The head of the 2 ← 0 band of ³¹P³⁴S⁺

For the ¹Σ⁺ state of ³¹P³⁴S⁺, let ρ = r/(1.841 Å) > 0 be the scaled bond length and z = 1 − 1/ρ. At rotational quantum number J, in cm⁻¹,

H_J = 0.307(−d²/dρ² + J(J + 1)/ρ²) + V, V = 558000z² − 650000z³ − 1100000z⁴ + 310000z⁵ + 40000000z⁶.

The constant B = 0.307 belongs to the reduced mass 16.201 u. V was fitted to CCSD(T)/def2-TZVPP energies from 1.65 to 2.09 Å (rms error 3 cm⁻¹ about its unrounded minimum) and made to keep a single well outside that range; the rounded numbers define H_J.

Its eigenvalues are E(v, J), v = 0, 1, …. The R branch has lines R(J) = E(2, J + 1) − E(0, J). Find a J at which they stop rising and turn back, and prove it. All claims are about this model, not about experiment.

Bounds, including derived ones, are rounded outwards (lower ones down, upper ones up). Widths come from the rounded bounds, not all of which are printed.

An uncertified grid solution has rotational constants B₀ = 0.306258 and B₂ = 0.303267. With m = J + 1 the lines are then near 1634.09 + 0.609525m − 0.002991m², highest at J ≈ 100.9. The centrifugal term −4Dm³, with D = 0.307²/558000 = 1.69×10⁻⁷, moves this to 97.6, and the grid's own lines peak at J = 96. A proof needs opposite signs for

R(96) − R(95) = E(2, 97) − E(2, 96) − E(0, 96) + E(0, 95),
R(97) − R(96) = E(2, 98) − E(2, 97) − E(0, 97) + E(0, 96).

Upper bounds alone decide neither. Sharp lower bounds up to v = 2 need a rough one on v = 3. Sturm's theorem gives V ≥ 452000(z − 0.0007)² − 2 on z < 1. This Kratzer potential has the exact levels 452000·0.9993²·(1 − g/n²) − 2, with g = 452000/0.307 = 1472312.70 and n = v + ½ + √(g + (J + ½)²). Hence E(3, 95) ≥ 5345.6 (n = 1220.641304), E(3, 96) ≥ 5403.2 (n = 1220.720175), E(3, 97) ≥ 5461.4 (n = 1220.799862) and E(3, 98) ≥ 5520.2 (n = 1220.880365).

At J = 97, the 3 functions ρ^(1326.7 + k) exp(−1314ρ), k = 0, 1, 2, have Ritz values θ = 3308.861, 4115.315, 4914.819, rounded up. The residuals (H − θᵢ)φᵢ of the Ritz vectors have the Gram matrix

G ≈ [143.52, −40.229, −9.4407; −40.229, 560.41, −127.32; −9.4407, −127.32, 1356.7].

The distances to 5461.4 are d = 2152.5, 1346.1, 546.58. Lehmann's lower bounds are the eigenvalues of the matrix form of Temple's formula,

θᵢδᵢⱼ − Gᵢⱼ/√(dᵢdⱼ) ≈ [3308.794, 0.024, 0.009; 0.024, 4114.898, 0.148; 0.009, 0.148, 4912.337],

namely E(0, 97) ≥ 3308.793, E(1, 97) ≥ 4114.897 and E(2, 97) ≥ 4912.336.

The table's first two rows take their upper bounds from ρ^1326.7 to ρ^1328.7, times exp(−1314ρ), and each later row adds one power at either end. Widths of enclosures are relative to 2B = 0.614, the spacing of lines near the band's origin. Bounds that are not printed are kept to 7 decimals. Lehmann's times leave out optimizing the Kratzer potential and the exponents.

lower bounds | width of E(0, 97) | width of E(2, 97) | R(96) − R(95) | R(97) − R(96) | time
Kratzer | 7660% | 30100% | [−232, 232] | [−232, 232] | 300 ms
Lehmann, 3 functions | 11% | 404% | [−2.6, 2.6] | [−2.6, 2.6] | 30 ms
Lehmann, 5 functions | 0.0042% | 395% | [−2.5, 2.5] | [−2.5, 2.5] | 30 ms
Lehmann, 7 functions | 3.3×10⁻⁵% | 0.34% | [0.0029, 0.0072] | [−0.0037, 0.0006] | 30 ms
Lehmann, 9 functions | 1.6×10⁻⁵% | 0.016% | [0.00494, 0.00514] | [−0.00170, −0.00149] | 40 ms
Lehmann, 11 functions | 1.6×10⁻⁵% | 6.5×10⁻⁵% | [0.0050404, 0.0050414] | [−0.0015939, −0.0015928] | 40 ms

Both signs are first decided with 9 functions. The last row gives

J | E(0, J) | E(2, J + 1) | R(J)
95 | [3191.8072515, 3191.8072516] | [4856.0463720, 4856.0463724] | [1664.2391204, 1664.2391209]
96 | [3250.0078656, 3250.0078657] | [4914.2520270, 4914.2520274] | [1664.2441613, 1664.2441618]
97 | [3308.8019974, 3308.8019975] | [4973.0445654, 4973.0445659] | [1664.2425679, 1664.2425685]

So the R branch of ³¹P³⁴S⁺ turns back at J = 96, about 30.2 cm⁻¹ above the band's origin. The rigid estimate 100.9 is 5 lines too late, and the corrected one, 97.6, is 2 lines too late.

Gaps and ratios use the printed bounds unless stated. Intermediate decimals and uncertified values are each rounded from full precision, but the formula for the lines and both estimates of J use the printed constants.